The order of the low levels of Li₄¹⁰⁺ (line with spacings R, 2R and R, R = 0.8 bohr)

Two electrons move in the continuum around fixed nuclei: Li(1), Li(2), Li(3) and Li(4) lie on a line in that order, with spacings R, 2R and R, where R = 0.8. In atomic units Ĥ = h₁ + h₂ + 1/r₁₂, with h = −∇²/2 − 3/r_Li(1) − 3/r_Li(2) − 3/r_Li(3) − 3/r_Li(4). Energies omit the nuclear repulsion, 2·9/0.8 + 9/1.6 + 2·9/2.4 + 9/3.2 = 38.4375. The point group is D∞h, of whose rotations about the z axis only multiples of 45° are used to sort the states. Levels are numbered 1¹Σg⁺, 2¹Σg⁺, … in each sector. How much of their order can be proved?

Bounds are rounded outwards (lower ones down, upper ones up). Gaps come from the printed numbers.

The states of h below −3.61 are counted by the eigenvalues above 1 of its Birman–Schwinger kernel. Expanding that in 2024 Sturmians, with a bound on the rest, shows that eigenvalue number 24 is at most 0.98, so there are only 23: 5×σg + 4×σu + 3×πu + 2×πg + δg + δu. Gaussian orbitals |i⟩ approximate those, and πg + σg + πu more allow for correlation. Bounds on their residuals prove h ≥ Σ eᵢ|i⟩⟨i| − 3.61(1 − P), where P projects on all 28. These are the main ones used below, with their radius about the centre of charge, their mean inverse distance from each kind of centre (which shows where they sit) and their e:

orbital | √⟨r²⟩ | ⟨1/r_Li(1)⟩ | ⟨1/r_Li(2)⟩ | e
1σg | 1.18 | 1.14 | 1.61 | −11.884
1σu | 1.23 | 1.22 | 1.59 | −11.754
2σg | 1.40 | 1.39 | 1.13 | −9.123
2σu | 1.46 | 1.44 | 1.29 | −8.674
1πu | 1.3 | 0.66 | 0.88 | −6.556
3σg | 1.3 | 0.69 | 1.11 | −6.070

Without repulsion a configuration has its bare energy, the sum of its e. A state with an electron outside P is only known to lie above −11.884 − 3.61 = −15.494, a ceiling on every bound from these orbitals. Bazley's projection restores part of the repulsion: by Cauchy–Schwarz, 1/r₁₂ is at least the operator that is (Q r₁₂ Q)⁻¹ on a set Q of configurations and 0 elsewhere, so that replacement lowers every level. Here Q holds all 784 products, and the true Ĥ in the same space gives upper bounds (35 s). Each gap is relative to the level's distance below the one-electron ion at −11.881.

level | leading configuration (uncertified) | its bare energy | lower | upper | gap
1¹Σg⁺ | (1σg)² 60% | −11.884 − 11.884 = −23.768 | −23.173 | −23.161 | 0.11%
1³Σu⁺ | 1σg 1σu over 99% | −11.884 − 11.754 = −23.638 | −23.159 | −23.149 | 0.089%
1¹Σu⁺ | 1σg 1σu 98% | −11.884 − 11.754 = −23.638 | −22.108 | −21.906 | 2.0%
2¹Σg⁺ | (1σu)² 59% | −11.754 − 11.754 = −23.508 | −22.087 | −21.888 | 2.0%
1³Σg⁺ | 1σg 2σg 84% | −11.884 − 9.123 = −21.007 | −20.399 | −20.381 | 0.21%
2¹Σu⁺ | 1σu 2σg 61% | −11.754 − 9.123 = −20.877 | −20.287 | −20.266 | 0.25%
3¹Σg⁺ | 1σg 2σg 69% | −11.884 − 9.123 = −21.007 | −20.286 | −20.254 | 0.38%
2³Σu⁺ | 1σu 2σg 74% | −11.754 − 9.123 = −20.877 | −20.270 | −20.251 | 0.23%
3³Σu⁺ | 1σg 2σu 74% | −11.884 − 8.674 = −20.558 | −19.677 | −19.597 | 1.0%
2³Σg⁺ | 1σu 2σu 83% | −11.754 − 8.674 = −20.428 | −19.592 | −19.516 | 1.0%
3¹Σu⁺ | 1σg 2σu 59% | −11.884 − 8.674 = −20.558 | −19.151 | −18.822 | 4.7%
4¹Σg⁺ | 1σu 2σu 66% | −11.754 − 8.674 = −20.428 | −19.103 | −18.790 | 4.5%
1³Πu | 1σg 1πu 89% | −11.884 − 6.556 = −18.440 | −17.810 | −17.794 | 0.27%
1¹Πu | 1σg 1πu 84% | −11.884 − 6.556 = −18.440 | −17.769 | −17.748 | 0.36%
1¹Πg | 1σu 1πu 75% | −11.754 − 6.556 = −18.310 | −17.708 | −17.694 | 0.24%
1³Πg | 1σu 1πu 81% | −11.754 − 6.556 = −18.310 | −17.705 | −17.691 | 0.24%
5¹Σg⁺ | (2σg)² 79% | −9.123 − 9.123 = −18.246 | −17.551 | −17.497 | 0.96%
4³Σu⁺ | 2σg 2σu 99% | −9.123 − 8.674 = −17.797 | −17.340 | −17.318 | 0.40%
3³Σg⁺ | 1σg 3σg 97% | −11.884 − 6.070 = −17.954 | −17.280 | −17.228 | 0.97%

The same calculation puts every other level at −17.188 or above, so exactly 8·1 + 2·2 + 7·3 + 2·6 = 45 states lie lower, counting each level's spin and spatial degeneracy. The proved order is 1¹Σg⁺ < 1³Σu⁺ < {1¹Σu⁺, 2¹Σg⁺} < 1³Σg⁺ < {2¹Σu⁺, 3¹Σg⁺, 2³Σu⁺} < 3³Σu⁺ < 2³Σg⁺ < {3¹Σu⁺, 4¹Σg⁺} < 1³Πu < 1¹Πu < {1¹Πg, 1³Πg} < 5¹Σg⁺ < 4³Σu⁺ < 3³Σg⁺, with overlapping enclosures in braces. Repulsion puts 4³Σu⁺ below 3³Σg⁺, although 2σg 2σu starts 0.157 above 1σg 3σg.

Separate Temple–Lehmann bounds with correlated Gaussians narrow 1¹Σg⁺ to [−23.161936, −23.161777], 1³Σu⁺ to [−23.1494813, −23.1494428], 1¹Σu⁺ to [−21.930456, −21.930296], 2³Σu⁺ to [−20.25290, −20.25270] and 3³Σu⁺ to [−19.60570, −19.60523]. That sharpens the order to 1¹Σg⁺ < 1³Σu⁺ < {2¹Σg⁺, 1¹Σu⁺} < 1³Σg⁺ < {2¹Σu⁺, 3¹Σg⁺} < 2³Σu⁺ < 3³Σu⁺ < 2³Σg⁺ < {3¹Σu⁺, 4¹Σg⁺} < 1³Πu < 1¹Πu < {1¹Πg, 1³Πg} < 5¹Σg⁺ < 4³Σu⁺ < 3³Σg⁺.

Where one configuration makes up at least half of both a triplet and a singlet of the same symmetry, the best of these enclosures test Hund's rule. The means are those of the pure configuration in each spin:

configuration | levels | ⟨r₁₂⟩ | ⟨1/r₁₂⟩ | singlet − triplet | lower level
1σg 1σu | 1³Σu⁺, 1¹Σu⁺ | 2.21, 0.731 | 0.487, 1.82 | [1.2189868, 1.2191853] | triplet
1σg 2σg | 1³Σg⁺, 3¹Σg⁺ | 1.67, 1.50 | 0.763, 1.21 | [0.095, 0.145] | triplet
1σu 2σg | 2³Σu⁺, 2¹Σu⁺ | 1.74, 1.49 | 0.791, 1.19 | [−0.03430, −0.01310] | singlet
1σg 2σu | 3³Σu⁺, 3¹Σu⁺ | 1.69, 1.55 | 0.801, 1.24 | [0.45423, 0.78370] | triplet
1σu 2σu | 2³Σg⁺, 4¹Σg⁺ | 1.73, 1.56 | 0.778, 1.29 | [0.413, 0.802] | triplet
1σg 1πu | 1³Πu, 1¹Πu | 1.67, 1.57 | 0.735, 0.856 | [0.025, 0.062] | triplet
1σu 1πu | 1³Πg, 1¹Πg | 1.67, 1.64 | 0.736, 0.829 | [−0.017, 0.011] | undecided